Testing second-order perturbation theory for a Coulomb-plus-quadratic potential in three dimensions

(a) A particle in three dimensions has H = −∇² + V with V = r²/5 − 12/r (ħ²/2m = 1). E₀ is its lowest energy with angular momentum ℓ = 2. Let C be the energy through second order in P = r²/5. First order is too high and the second-order term is negative, which suggests E₀ ≥ C. Prove or refute this.
(b) As in (a), with V = r²/5 − 16/r and ℓ = 3.

Bounds are rounded outwards (lower ones down, upper ones up), and in the proof C is rounded towards E₀. Gaps and percentages come from the rounded numbers as printed.

(a) Writing ψ = r²Yf(r), with Y a spherical harmonic, makes f a radial function in 7 dimensions, with ∇²f = f″ + 6f′/r and weight r⁶.

Without P the state is φ = e^(−2r), at energy −4. Averaging over the normalized φ², ⟨rⁿ⁺¹⟩/⟨rⁿ⟩ = (n + 7)/4, so ⟨r²⟩ = 7/2, ⟨r³⟩ = 63/8, ⟨r⁴⟩ = 315/16 and ⟨r⁵⟩ = 3465/64. Then the first order is ⟨r²/5⟩ = 7/10. The correction gφ solves −∇²g + 4g′ = 7/10 − r²/5, and matching powers gives g = −r³/60 − r²/20. The second order is
  ⟨g(P − 7/10)⟩ = ⟨−r⁵/300 − r⁴/100 + 7r³/600 + 7r²/200⟩ = −231/1280 − 63/320 + 147/1600 + 49/400 = −1043/6400
so C = −4 + 7/10 − 1043/6400 = −22163/6400 < −3.4629.

For real W(r), integrating ‖f′ + Wf‖² by parts gives H = A†A + U, with A = d/dr + W and U = V + div W − W², where div W = W′ + 6W/r (it is enough to treat f that vanish near r = 0). As A†A ≥ 0, E₀ ≥ inf U, and a number lies under U if the difference can be written with no negative term. With W = br + a, U = (1/5 − b²)r² − 2abr + 7b − a² + (6a − 12)/r, and inf U is largest near a = 2.00 and b = 0.142. For W = 3r/20 + 2,
  div W = 21/20 + 12/r and W² = 9r²/400 + 3r/5 + 4
  U = 71r²/400 − 3r/5 − 59/20
  U + 173/50 = 71r²/400 − 3r/5 + 51/100 = (3/17)(r − 17/10)² + 7r²/6800 ≥ 0
so E₀ ≥ −173/50 = −3.46. That exceeds C, so the claim is true here.

Upper bound. The mean energy of any trial state is at least E₀. The state f = e^(−ar) has ⟨rⁿ⁺¹⟩/⟨rⁿ⟩ = (n + 7)/(2a), and kinetic energy a². So ⟨H⟩ = a² + 14/(5a²) − 4a, which has a minimum near a = 2.25, and a = 9/4 gives E₀ ≤ 81/16 + 224/405 − 9 = −21931/6480 < −3.3844.

A more flexible state does better. Take f = (1 + 4r/3)φ with φ = e^(−8r/3), so that f′/φ = −32r/9 − 4/3. Averaging over the normalized φ², ⟨rⁿ⁺¹⟩/⟨rⁿ⟩ = 3(n + 7)/16, so ⟨1/r⟩ = 8/9, ⟨r⟩ = 21/16, ⟨r²⟩ = 63/32, ⟨r³⟩ = 1701/512 and ⟨r⁴⟩ = 25515/4096. Then
  norm = ⟨16r²/9 + 8r/3 + 1⟩ = 7/2 + 7/2 + 1 = 8
  kinetic = ⟨1024r²/81 + 256r/27 + 16/9⟩ = 224/9 + 112/9 + 16/9 = 352/9
  potential = ⟨16r⁴/45 + 8r³/15 + r²/5 − 64r/3 − 32 − 12/r⟩ = 567/256 + 567/320 + 63/160 − 28 − 32 − 32/3 = −254539/3840
and E₀ ≤ (352/9 − 254539/3840)/8 < −3.3968.

So −3.4600 ≤ E₀ ≤ −3.3968, a gap of 1.3% of the kinetic energy (5.00). Numerically (uncertified) E₀ ≈ −3.40008. On the same scale the lower bound misses it by 1.2%, and the upper bounds −3.3844 and −3.3968 by 0.31% and 0.066%. C ≈ −3.46297 lies below the numerical E₀ by 1.3% of that scale.

(b) Writing ψ = r³Yf(r), with Y a spherical harmonic, makes f a radial function in 9 dimensions, with ∇²f = f″ + 8f′/r and weight r⁸.

Without P the state is φ = e^(−2r), at energy −4. Averaging over the normalized φ², ⟨rⁿ⁺¹⟩/⟨rⁿ⟩ = (n + 9)/4, so ⟨r²⟩ = 45/8, ⟨r³⟩ = 495/32, ⟨r⁴⟩ = 1485/32 and ⟨r⁵⟩ = 19305/128. Then the first order is ⟨r²/5⟩ = 9/8. The correction gφ solves −∇²g + 4g′ = 9/8 − r²/5, and matching powers gives g = −r³/60 − r²/16. The second order is
  ⟨g(P − 9/8)⟩ = ⟨−r⁵/300 − r⁴/80 + 3r³/160 + 9r²/128⟩ = −1287/2560 − 297/512 + 297/1024 + 405/1024 = −1017/2560
so C = −4 + 9/8 − 1017/2560 = −8377/2560 < −3.272.

For real W(r), integrating ‖f′ + Wf‖² by parts gives H = A†A + U, with A = d/dr + W and U = V + div W − W², where div W = W′ + 8W/r (it is enough to treat f that vanish near r = 0). With W = br + a, U = (1/5 − b²)r² − 2abr + 9b − a² + (8a − 16)/r, and inf U is largest near a = 2.00 and b = 0.167. For W = r/6 + 2,
  div W = 3/2 + 16/r and W² = r²/36 + 2r/3 + 4
  U = 31r²/180 − 2r/3 − 5/2
  U + 195/62 = 31r²/180 − 2r/3 + 20/31 = (31/180)(r − 60/31)² ≥ 0
so E₀ ≥ −195/62 > −3.146. That exceeds C, so the claim is true here.

Upper bound. Take f = φ = √r·e^(−21r/8), so that f′/φ = 1/(2r) − 21/8. Averaging over the normalized φ², ⟨rⁿ⁺¹⟩/⟨rⁿ⟩ = 4(n + 10)/21, so ⟨1/r²⟩ = 49/128, ⟨1/r⟩ = 7/12 and ⟨r²⟩ = 1760/441. Then
  kinetic = ⟨441/64 − 21/(8r) + 1/(4r²)⟩ = 441/64 − 49/32 + 49/512 = 2793/512
  potential = ⟨r²/5 − 16/r⟩ = 352/441 − 28/3 = −3764/441
and E₀ ≤ 2793/512 − 3764/441 < −3.080.

So −3.146 ≤ E₀ ≤ −3.080, a gap of 1.2% of the kinetic energy (5.45). Numerically (uncertified) E₀ ≈ −3.0859. On the same scale the lower bound misses it by 1.1%, and the upper by 0.11%. C ≈ −3.2723 lies below the numerical E₀ by 3.4% of that scale.